Classical Heisenberg spins on the triangular lattice, with J₁, J₃, J₄ and J₅

The infinite triangular lattice consists of the integer points (x, y), with metric R² = x² + xy + y². Each site has a classical unit vector S in three dimensions, and H = Σ J Sᵢ·Sⱼ, counting each pair once, with couplings labelled by symmetry class.

class | R² | example | pairs per site
1 | 1 | (0,0) to (1,0) | 3
3 | 4 | (0,0) to (2,0) | 3
4 | 7 | (0,0) to (2,1) | 6
5 | 9 | (0,0) to (3,0) | 3

Bound the ground-state energy per site, E₀, for (J₁, J₃, J₄, J₅) = (−4, −3, 2, 1), (−12, 5, 3, 1), (12, 1, −1, 1) and (12, 2, 3, −1).

Decimal bounds are rounded outwards (lower ones down, upper ones up). The field that saturates the spins is rounded up, and gaps come from the printed bounds.

The Luttinger–Tisza method relaxes |S| = 1 on every site to ⟨|S|²⟩ = 1 on average. The energy is then a quadratic form in Fourier modes, so E₀ ≥ min λ(k), where λ is Λ = ½ Σ J e^(ik·r), summed over the separations r. Here k·r = ux + vy.
Λ = J₁(cos u + cos(u−v) + cos v) + J₃(cos 2u + cos(2u−2v) + cos 2v) + J₄(cos(3u−v) + cos(3u−2v) + cos(2u+v) + cos(2u−3v) + cos(u+2v) + cos(u−3v)) + J₅(cos 3u + cos(3u−3v) + cos 3v)

Symmetric points of the zone give:
k₁ = (0°, 0°): 3J₁ + 3J₃ + 6J₄ + 3J₅
k₂ = (180°, 0°): 3J₃ − J₁ − 2J₄ − J₅
k₃ = (−120°, 120°): (6J₅ − 3J₁ − 3J₃ − 6J₄)/2

For (−4, −3, 2, 1), in terms of each class's mean C = ⟨Sᵢ·Sⱼ⟩, the energy per site is E = −12C₁ − 9C₃ + 12C₄ + 3C₅ ≥ −36. A squared sum of the spins a, b, c, … of a cluster is never negative, and averaging it over the cluster's symmetry images constrains these means. Brackets give the classes of its pairs. Elaborate squares can do better than simple ones, but are listed only where they match the best bound from λ.
On the straight row a (0,0), b (1,0), c (2,0) [ab, bc in class 1; ac in 3], ⟨|2b − a − c|²⟩ = 6 − 8C₁ + 2C₃, so L₁ = 3 − 4C₁ + C₃ ≥ 0.
On the 4-site cluster a (0,0), b (1,0), c (3,0), d (0,3) [ab in 1; bc in 3; bd in 4; ac, ad, cd in 5], ⟨|a − b + c + d|²⟩ = 4 − 2C₁ − 2C₃ − 2C₄ + 6C₅, so L₂ = 2 − C₁ − C₃ − C₄ + 3C₅ ≥ 0.
On a (1,0), b (3,0), c (0,1), d (3,1), e (0,3), f (1,3) [ac, bd, ef in 1; ab, ce, df in 3; ad, ae, bc, bf, cf, de in 4; af, be, cd in 5], ⟨|a − b − c + d + e − f|²⟩ = 6 − 6C₁ − 6C₃ + 12C₄ − 6C₅, so L₃ = 1 − C₁ − C₃ + 2C₄ − C₅ ≥ 0.
On the sites of L₂, L₄ = ⟨|2a − b + c + d|²⟩ = 7 − 4C₁ − 2C₃ − 2C₄ + 10C₅ ≥ 0. So E + 741/50 = (6/25)L₁ + (9/25)L₂ + (177/25)L₃ + (9/10)L₄ ≥ 0.
In floating point, λ = −6, −10, 15/2 at the symmetric points. A numerical search suggests the line k = (q, 0). Along it, with t = cos q, λ = 24t³ − 4t² − 22t − 4, which is least at t = 0.6111. The least found is −13.4609, at k = (52.3°, 0°). A grid of N steps along each reciprocal period misses at most B(2π/N)²/8, where B sums bounds on Λ's second derivatives in those phases. With B = 212, the grids N = 8, 64, 8192 (refined only where needed, in interval arithmetic) have the least λ = −13.0711, −13.4476, −13.4609, and so prove E₀ ≥ −29.5, −13.71, −13.4610.
Coplanar spins at azimuth k·r on the site at r, with k = (52.3°, 0°), all at polar angle 90° (as whenever none is given), have C = (0.741018, 0.165287, −0.186788, −0.279881) and E ≤ −13.4608. So −13.4610 ≤ E₀ ≤ −13.4608. Relative to the size of the upper bound, the gaps were 167% (bonds), 10% (squares) and 0.0015% (Luttinger–Tisza, all from the grid and rounding). The lower bound used only ⟨|S|²⟩ = 1, so it holds for every mode. The uniform mode has eigenvalue −6, so at magnetization M, E ≥ −13.4610 + 7.461M², and a field h ≥ 14.93, which adds −hM, saturates the spins.

For (−12, 5, 3, 1), E = −36C₁ + 15C₃ + 18C₄ + 3C₅ ≥ −72.
On the sites of L₁, L₅ = ⟨|a − b + c|²⟩ = 3 − 4C₁ + 2C₃ ≥ 0.
On a (2,−1), b (0,0), c (1,0), d (2,1), e (0,2) [ac, bc in 1; ab, cd, ce, de in a further class 2, with R² = 3; ad, be in 3; ae, bd in 4], L₆ = ⟨|a + b − c + d + e|²⟩ = 5 − 4C₁ + 4C₃ + 4C₄ ≥ 0.
On (0,0), (3,0), (0,3) [all pairs in class 5], ⟨|a + b + c|²⟩ = 3 + 6C₅, so L₇ = 1 + 2C₅ ≥ 0. So E + 363/10 = (24/5)L₃ + (57/10)L₅ + (21/10)L₆ + (39/10)L₇ ≥ 0.
Here λ = 0, 20, 9/2 at the symmetric points. A numerical search suggests the line k = (q, −q). Along it, with t = cos q, λ = 32t⁶ + 96t⁵ + 40t⁴ − 112t³ − 74t² + 6t + 12, which is least at t = 0.7854. The least found is −31.7751, at k = (38.2°, −38.2°). With B = 332, the grids N = 8, 64, 8192 have the least λ = −29.3848, −31.7070, −31.7751, and so prove E₀ ≥ −55.0, −32.11, −31.7752.
Coplanar spins with k = (38.2°, −38.2°) have C = (0.602285, −0.139711, −0.361729, −0.495327) and E ≤ −31.7750. So −31.7752 ≤ E₀ ≤ −31.7750. The gaps were 127% (bonds), 14% (squares) and 0.00063% (Luttinger–Tisza, all from the grid and rounding).

For (12, 1, −1, 1), E = 36C₁ + 3C₃ − 6C₄ + 3C₅ ≥ −48.
On (0,0), (1,0), (0,1) [all pairs in class 1], ⟨|a + b + c|²⟩ = 3 + 6C₁, so L₈ = 1 + 2C₁ ≥ 0.
On a (2,−1), b (0,0), c (1,0), d (2,0), e (0,1), f (1,2) [ac, ad, bc, be, cd, ce in 1; ab, de, df, ef in 2; ae, bd, cf in 3; af, bf in 4], ⟨|a + b + c + d + e − f|²⟩ = 6 + 12C₁ + 2C₃ − 4C₄, so L₉ = 3 + 6C₁ + C₃ − 2C₄ ≥ 0. So E + 39/2 = (3/2)L₇ + 9L₈ + 3L₉ ≥ 0.
Here λ = 36, −8, −27/2 at the symmetric points. A numerical search suggests the line k = (q, −q). Along it, with t = cos q, λ = 32t⁶ − 32t⁵ − 56t⁴ + 48t³ + 54t² + 6t − 16, which is least at t = −0.0610. The least found is −16.1767, at k = (−93.5°, 93.5°). With B = 156, the grids N = 8, 64, 8192 have the least λ = −16, −16.1548, −16.1767, and so prove E₀ ≥ −28.1, −16.35, −16.1768.
Coplanar spins with k = (−93.5°, 93.5°) have C = (−0.371548, −0.338266, 0.202847, −0.189703) and E ≤ −16.1767. So −16.1768 ≤ E₀ ≤ −16.1767. The gaps were 197% (bonds), 21% (squares) and 0.00062% (Luttinger–Tisza, all from the grid and rounding).

For (12, 2, 3, −1), E = 36C₁ + 6C₃ + 18C₄ − 3C₅ ≥ −63.
On (0,0), (2,0), (0,2) [all pairs in class 3], ⟨|a + b + c|²⟩ = 3 + 6C₃, so L₁₀ = 1 + 2C₃ ≥ 0.
On (3,0), (0,1), (1,3) [all pairs in class 4], ⟨|a + b + c|²⟩ = 3 + 6C₄, so L₁₁ = 1 + 2C₄ ≥ 0. So E + 33 = 18L₈ + 3L₁₀ + 9L₁₁ + 3(1 − C₅) ≥ 0.
Here λ = 57, −11, −33 at the symmetric points. The least found is −33, at k₃.
Coplanar spins with k = (120°, −120°) have C = (−1/2, −1/2, −1/2, 1) and E = −33. So E₀ = −33. The gaps were 91% (bonds) and 0 (squares).